Weighted clusters for the spin-1/2 ring-exchange model on the square-octagon lattice, J = (1, 1), K = 0.05

Spins 1/2 sit on the infinite square-octagon lattice (4.8²). Its 2D cell has four sites (A1 to A4), and A4(0,−1) is A4 shifted by (0,−1) cells. Each cell's six bonds form two symmetry classes:
class 1, J₁ = 1: A1–A2, A1–A3, A2–A4, A3–A4 (making squares)
class 2, J₂ = 1: A1–A4(0,−1), A2–A3(1,0) (making dimers)
H = Σ J Sᵢ·Sⱼ + K Σ R counts each bond once, with K = 0.05 and ħ = 1. Each cell has a term R on the ring A1–A2–A4–A3. It is the cyclic permutation of the four spins plus its inverse. Bound the ground-state energy per site, e.

Bounds are rounded outwards (lower ones down, upper ones up). Unless stated otherwise, gaps and percentages come from the printed numbers.

Let c₁, c₂ be the means of ⟨S·S⟩ over each class and r that of ⟨R⟩ over the rings. Then e = c₁ + 0.5 c₂ + 0.0125 r. One bond has S·S = −3/4, 1/4 at total spin 0, 1, with levels −0.75, 0.25. R lies between −2 and 2. Term by term, e ≥ −(3/2) × 0.75 − (1/4) × 0.1 = −1.1500.

Any state bounds e from above. These repeat a unit along the given cell vectors, perhaps with commuting or disjoint gates on top, so that interval arithmetic can evaluate them on the infinite lattice.
optimized unit | repeated by | e ≤
eight unentangled spins | (1,1) (1,−1) | −0.375 + 10⁻⁶
one 16-site and one 8-site cluster | (2,0) (1,−3) | −0.5118
one 16-site and one 8-site cluster joined by five 4-site gates | (2,0) (1,−3) | −0.5374

For Anderson's cluster bound, spread one cell's total couplings, 4 for c₁, 2 for c₂ and 0.05 for r, over the matching terms in a cluster, to make an operator W. Averaged over its symmetry copies, ⟨W⟩ = 4e in the ground state, so e ≥ λ/4 for its lowest eigenvalue λ. The weights can be tuned, and other terms added with weights that cancel over equivalent places, since neither changes that average. These are six of 44 clusters tried with tuned weights, each the best trade-off of bound and simplicity in its size range, except IV, picked as a weaker contrast:
I, A1 with its three neighbours and three further sites: A1, A4(0,−1), A2, A3, A4, A2(−1,0), A3(1,0)
II, A1 with its three neighbours and five further sites: A1, A4(0,−1), A2, A3, A4, A2(−1,0), A3(1,0), A2(0,−1), A3(0,−1)
III, A1 with its three neighbours and six further sites: A1, A4(0,−1), A2, A3, A4, A1(0,1), A2(−1,0), A3(1,0), A2(0,−1), A3(0,−1)
IV, a class-2 bond with its four neighbours and four further sites: A1, A4(0,−1), A2, A3, A2(0,−1), A3(0,−1), A4, A1(0,−1), A1(0,1), A4(0,−2)
V, a class-1 square with its four neighbours and five further sites: A1, A2, A4, A3, A2(−1,0), A3(1,0), A1(0,1), A4(0,−1), A1(−1,0), A4(−1,0), A3(−1,0), A1(1,0), A4(1,0)
VI, a class-1 square with its four neighbours and eight further sites: A1, A2, A4, A3, A1(0,1), A2(−1,0), A3(1,0), A4(0,−1), A1(1,0), A1(−1,0), A2(0,1), A2(0,−1), A3(0,1), A3(0,−1), A4(1,0), A4(−1,0)

The table has certified lower bounds on e, with the number of free weights in brackets. The gap is from a row's best bound to the best trial state's energy, relative to 0.5405, that state's depth below the infinite-temperature energy 0.003125.
cluster | sites | bonds by class | equal weights | tuned weights | added pair terms | added four-site terms | gap | seconds
I | 7 | 4+3 | −0.6047 | −0.5976 (2) | −0.5933 (6) | −0.5933 (27) | 10% | 0.1
II | 9 | 6+3 | −0.5971 | −0.5774 (3) | −0.5706 (9) | −0.5699 (38) | 6.0% | 0.2
III | 10 | 6+4 | −0.6030 | −0.5754 (4) | −0.5697 (14) | −0.5696 (98) | 6.0% | 1
IV | 10 | 8+3 | −0.6124 | −0.5985 (2) | −0.5850 (5) | −0.5849 (15) | 8.8% | 0.3
V | 13 | 10+4 | −0.6068 | −0.5685 (7) | −0.5626 (28) | not run | 4.7% | 2
VI | 16 | 12+4 | −0.5848 | −0.5656 (1) | −0.5630 (4) | not run | 4.7% | 21
On V, tuned weights close 55% of the gap from −0.6068 and added pair terms 8.5%. The 9 sites of II beat the 10 of IV by 0.015.

Number the sites of V from 1 to 13. Each row's terms share its weight evenly.
for | terms | equal weight | mean in a ground state of that W | tuned weight
c₁ | 1–2, 2–3 | 0.8 | −0.280 | 1.54
c₁ | 1–4, 3–4 | 0.8 | −0.268 | 1.55
c₁ | 5–9, 5–10 | 0.8 | −0.381 | 0.45
c₁ | 6–12, 6–13 | 0.8 | −0.423 | 0.45
c₁ | 9–11, 10–11 | 0.8 | −0.490 | 0.01
c₂ | 1–8, 3–7 | 1 | −0.585 | 0.7
c₂ | 2–6 | 0.5 | −0.373 | 0.65
c₂ | 4–5 | 0.5 | −0.422 | 0.65
r | 1–2–3–4 | 0.025 | 0.026 | 0.05
r | 9–5–10–11 | 0.025 | 1.157 | 0
Equal weights let c₁ be −0.490 on 9–11 but −0.268 on the equivalent 1–4. Tuning gives these two terms the weights 0.0050 and 0.78, and both means become −0.377 in a mixture of the tuned W's lowest states. For total Sᶻ = 1/2, 3/2, 5/2, 7/2, 9/2, W's lowest levels are −2.2739, −2.2739, −2.2684, −1.9054, −1.4907, and no other sector goes below the least of them. With these rounded weights, interval Cholesky factorization proves W ≥ −2.2740, so e ≥ −0.5685.

That optimum still tells apart operators that the lattice makes equivalent. Added terms equalize the sets (a), (b) and (c) in turn, each the best of up to four tried, using seven of the 21 further free weights.
set | added terms | mean just before its turn | weight
(a) | S·S on 1–3 | 0.225 | 0.058
(a) | S·S on 2–4 | 0.210 | −0.172
(a) | S·S on 5–11 | 0.214 | −0.256
(a) | S·S on 9–10 | 0.250 | 0.22
(a) | S·S on 12–13 | 0.250 | 0.15
(b) | S·S on 5–6 | 0.148 | −0.126
(b) | S·S on 7–8 | 0.220 | 0.126
(c) | S·S on 1–11, 3–11 | 0.176 | 0.203
(c) | S·S on 2–9, 2–10 | 0.160 | −0.165
(c) | S·S on 4–12, 4–13 | 0.160 | −0.038
The ten earlier weights are now 1.372, 1.376, 0.7, 0.546, 0.006, 0.579, 0.669, 0.752, 0.042, 0.008. With this rounding, W ≥ −2.2522, so e ≥ −0.5631, a gain of 0.0054. With unrounded weights, the three steps bring 54%, 38% and 8% of the gain. The table's −0.5626 comes from a separate certificate, with all 28 free weights tuned to seven decimals.

The best lower bound is the table's entry for V with added pair terms, whose certificate isn't printed. So −0.5626 ≤ e ≤ −0.5374, which is 0.1624 to 0.1876 below the unentangled state's −0.375. Diagonalizing 20 sites with periods (2,−3) (1,1) gives an uncertified −0.5658, which the lower bound rules out for the infinite lattice.
uncertified mean | optimum of cluster V | best trial state | difference × coefficient in e
c₁ | −0.3760 | −0.3716 | 0.0044
c₂ | −0.3864 | −0.3457 | 0.0204
r | 0.5335 | 0.5577 | 0.0003
The last column adds up to 0.0251, which differs from cluster V's gap of 0.0252 owing to rounding.

Retuning cluster V, without added terms, at other values of K gives these bounds, beside its uncertified means:
K | e ≥ | c₁ | c₂ | r
−0.55 | −0.7960 | −0.49 | −0.10 | 1.89
−0.35 | −0.7039 | −0.48 | −0.14 | 1.78
−0.15 | −0.6213 | −0.45 | −0.23 | 1.46
0.25 | −0.5700 | −0.30 | −0.47 | −0.54
0.45 | −0.6164 | −0.26 | −0.41 | −1.31
0.85 | −0.7746 | −0.25 | −0.28 | −1.81
Used as a trial state at another K, the original ground state has energy e + (0.25 r)(K − 0.05), which can't be below that row's bound. Since e ≤ −0.5374, K = 0.25 gives r ≥ (−0.5700 + 0.5374)/0.05 ≥ −0.652 and K = −0.35 gives r ≤ (−0.7039 + 0.5374)/(−0.1) ≤ 1.665.